Ground-state phase diagram of the Ising model on the close-packed bilayer

The infinite close-packed bilayer consists of the integer points (x, y, z) with z = 0 or 1 and x − y ≡ z mod 3, with metric R² = x² + xy + y² + 2z². Each site has a spin σ = ±1, and H = Σ J σᵢσⱼ + Σ Y σᵢσⱼσₖσₗ, counting each pair once, with couplings labelled by symmetry class. Y acts on every image of the regular tetrahedron (2,−1,0), (0,0,0), (1,1,0), (1,0,1) (1 per site).

class | R² | example | pairs per site
1 | 3 | (0,0,0) to (1,1,0), Δz = 0 | 3
1′ | 3 | (0,0,0) to (1,0,1), Δz = ±1 | 3/2
3 | 9 | (0,0,0) to (3,0,0), Δz = 0 | 3

Bound the ground-state energy per site, E₀, for all real J₁, J₁′, J₃ and Y.

With spatial averages C = ⟨σᵢσⱼ⟩ and U = ⟨σᵢσⱼσₖσₗ⟩, the energy per site is E = 3J₁C₁ + (3/2)J₁′C₁′ + 3J₃C₃ + YU. An inequality that holds in every state of a small cluster can be averaged over all the cluster's symmetry images. That makes it a linear constraint on these moments in any configuration, periodic or not. Below, a, b, c, … are the values on a cluster's sites, in order, and brackets give the classes of their pairs.

On the triangle a (0,0,0), b (3,0,0), c (1,1,0) [ac, bc in class 1; ab in 3], ⟨(a+b−c)²⟩ = 3 − 4C₁ + 2C₃ ≥ 1, as the sum is odd, so L₁ = 1 − 2C₁ + C₃ ≥ 0.
On the equilateral triangle a (0,0,0), b (3,0,0), c (0,3,0) [all pairs in class 3], (a+b+c)² ≥ 1 gives L₂ = 1 + 3C₃ ≥ 0.
On the regular tetrahedron a (2,−1,0), b (0,0,0), c (1,1,0), d (1,0,1), add these lines, whose means follow the arrows:
  −(ab + ac + bc) → −3C₁
  −(ad + bd + cd) → −3C₁′
  3abcd → 3U
Over 2⁴ states the least sum is −3, so L₃ = 1 − C₁ − C₁′ + U ≥ 0.
On the sites of L₃, add:
  −(ab + ac + bc) → −3C₁
  ad + bd + cd → 3C₁′
  −3abcd → −3U
Over 2⁴ states the least sum is −3, so L₄ = 1 − C₁ + C₁′ − U ≥ 0.
On the regular tetrahedron a (2,−1,0), b (0,0,0), c (1,1,0), d (1,0,1) [ab, ac, bc in 1; ad, bd, cd in 1′; abcd in U], ⟨(1−a)(1−b)(1−c)(1+d) + (1+a)(1+b)(1+c)(1−d)⟩ = 2 + 6C₁ − 6C₁′ − 2U, so L₅ = 1 + 3C₁ − 3C₁′ − U ≥ 0.
On the sites of L₅, ⟨(1−a)(1−b)(1−c)(1−d) + (1+a)(1+b)(1+c)(1+d)⟩ = 2 + 6C₁ + 6C₁′ + 2U, so L₆ = 1 + 3C₁ + 3C₁′ + U ≥ 0.
On a (2,−1,0), b (0,0,0), c (1,1,0), d (−1,2,0), e (0,3,0), f (1,0,1), g (0,2,1), add:
  2fg → 2C₁
  −(af + bf + cf + cg + dg + eg) → −6C₁′
  −2(ad + be) → −4C₃
  abcf + cdeg → 2U
Over 2⁷ states the least sum is −6, so L₇ = 3 + C₁ − 3C₁′ − 2C₃ + U ≥ 0.
On the sites of L₇, add:
  2fg → 2C₁
  af + bf + cf + cg + dg + eg → 6C₁′
  −2(ad + be) → −4C₃
  −(abcf + cdeg) → −2U
Over 2⁷ states the least sum is −6, so L₈ = 3 + C₁ + 3C₁′ − 2C₃ − U ≥ 0.
On a (2,−1,0), b (0,0,0), c (3,0,0), d (1,1,0), e (−1,2,0), f (2,2,0), g (0,3,0), k (1,0,1), l (2,1,1), m (0,2,1), add:
  3(kl + km + lm) − 2(ac + be + fg) → 3C₁
  −3(dk + dl + dm) → −9C₁′
  −4(ae + af + bc + bg + cg + ef) → −24C₃
  6(abdk + cdfl + degm) + 3dklm → 21U
Over 2¹⁰ states the least sum is −33, so L₉ = 11 + C₁ − 3C₁′ − 8C₃ + 7U ≥ 0.
On the sites of L₉, add:
  3(kl + km + lm) − 2(ac + be + fg) → 3C₁
  3(dk + dl + dm) → 9C₁′
  −4(ae + af + bc + bg + cg + ef) → −24C₃
  −3dklm − 6(abdk + cdfl + degm) → −21U
Over 2¹⁰ states the least sum is −33, so L₁₀ = 11 + C₁ + 3C₁′ − 8C₃ − 7U ≥ 0.

These, with the obvious 1 − C₃ ≥ 0, enclose a polytope with 14 vertices. As E is linear, its least value at a vertex bounds E₀ from below.

vertex | k with Lₖ = 0 | C₁ | C₁′ | C₃ | U | E
I | 1, 3, 4, 5, 7, 10 | 1 | 1 | 1 | 1 | (6J₁ + 3J₁′ + 6J₃ + 2Y)/2
II | 1, 3, 4, 6, 8, 9 | 1 | −1 | 1 | −1 | (6J₁ − 3J₁′ + 6J₃ − 2Y)/2
III | 2, 3, 5, 6 | −1/3 | 1/3 | −1/3 | −1 | (J₁′ − 2J₁ − 2J₃ − 2Y)/2
IV | 2, 4, 5, 6 | −1/3 | −1/3 | −1/3 | 1 | (2Y − 2J₁ − J₁′ − 2J₃)/2
V | 3, 7, 9 | 1/3 | 1/3 | 1 | −1/3 | (6J₁ + 3J₁′ + 18J₃ − 2Y)/6
VI | 4, 8, 10 | 1/3 | −1/3 | 1 | 1/3 | (6J₁ − 3J₁′ + 18J₃ + 2Y)/6
VII | 5, 6, 7, 9 | −1/3 | 1/9 | 1 | −1/3 | (J₁′ + 18J₃ − 6J₁ − 2Y)/6
VIII | 5, 6, 8, 10 | −1/3 | −1/9 | 1 | 1/3 | (18J₃ + 2Y − 6J₁ − J₁′)/6
IX | 1, 2, 3, 5 | 1/3 | 2/3 | −1/3 | 0 | J₁ + J₁′ − J₃
X | 1, 2, 4, 5 | 1/3 | 1/3 | −1/3 | 1 | (2J₁ + J₁′ − 2J₃ + 2Y)/2
XI | 1, 2, 3, 6 | 1/3 | −1/3 | −1/3 | −1 | (2J₁ − J₁′ − 2J₃ − 2Y)/2
XII | 1, 2, 4, 6 | 1/3 | −2/3 | −1/3 | 0 | J₁ − J₁′ − J₃
XIII | 3, 5, 6, 7, 9 | −1/3 | 1/3 | 1/3 | −1 | (J₁′ + 2J₃ − 2J₁ − 2Y)/2
XIV | 4, 5, 6, 8, 10 | −1/3 | −1/3 | 1/3 | 1 | (2J₃ + 2Y − 2J₁ − J₁′)/2

Periodic structures realize these:
I: σ = +1 everywhere.
II: σ = −1 only where z ≡ 1 mod 2 (2-site cell).
III: σ = −1 only where x + y + z ≡ 0 mod 2 (4-site cell).
IV: σ = −1 only where x + y ≡ 0 mod 2 (4-site cell).
V: σ = +1 only where 3x + z ≡ 1 mod 9 (6-site cell).
VI: σ = +1 only where 3x + z ≡ 0, 3 mod 9 (6-site cell).
VII: σ = +1 only where y ≡ 0 mod 3 (6-site cell).
VIII: σ = −1 only where 3x + z ≡ 0, 1, 6 mod 9 (6-site cell).
IX: σ = −1 only where x − y − z ≡ 0, 1 mod 4 (8-site cell).
X: σ = −1 only where x − y + 2z ≡ 0, 1 mod 4 (8-site cell).
XI: σ = −1 only where x − y ≡ 0, 1 mod 4 (8-site cell).
XII: σ = −1 only where x − y + z ≡ 0, 1 mod 4 (8-site cell).
XIII: σ = −1 only where y ≡ 0, 1 mod 4 (8-site cell).
XIV: σ = −1 only where y + 2z ≡ 0, 1 mod 4 (8-site cell).

As all 14 are realized, the bound is always exact. A realized vertex is a ground state wherever no adjacent vertex (in brackets) is lower, for example:
XII: 4J₁ + 8J₃ ≥ J₁′ + 2Y (II), J₁′ + 2Y ≥ 4J₁ (IV), 3J₁′ + 2Y ≥ 0 (X), J₁′ ≥ 2Y (XI).
XIII: 4J₁ + J₁′ + 2J₃ + 2Y ≥ 0 (I), 2J₁ + J₃ ≥ J₁′ (II), J₃ ≤ 0 (III), 3J₁ + 3J₃ + Y ≥ 0 (V), 6J₃ + 2Y ≥ J₁′ (VII).
XIV: 2J₁ + J₁′ + J₃ ≥ 0 (I), 4J₁ + 2J₃ ≥ J₁′ + 2Y (II), J₃ ≤ 0 (IV), 3J₁ + 3J₃ ≥ Y (VI), J₁′ + 6J₃ ≥ 2Y (VIII).

The last table starts from the box in which each moment has its own range, and admits the Lₖ by cluster size. It counts the region's vertices and those that a structure realizes. The searches whose results were kept took 0.3 s, with candidate clusters and inequalities already listed.

inequalities | vertices | realized | relative volume
none | 16 | 2 | 13.1
up to 3 sites | 16 | 2 | 7.30
up to 4 sites | 10 | 8 | 1.05
up to 7 sites | 14 | 12 | 1.03
up to 10 sites | 14 | 14 | 1.00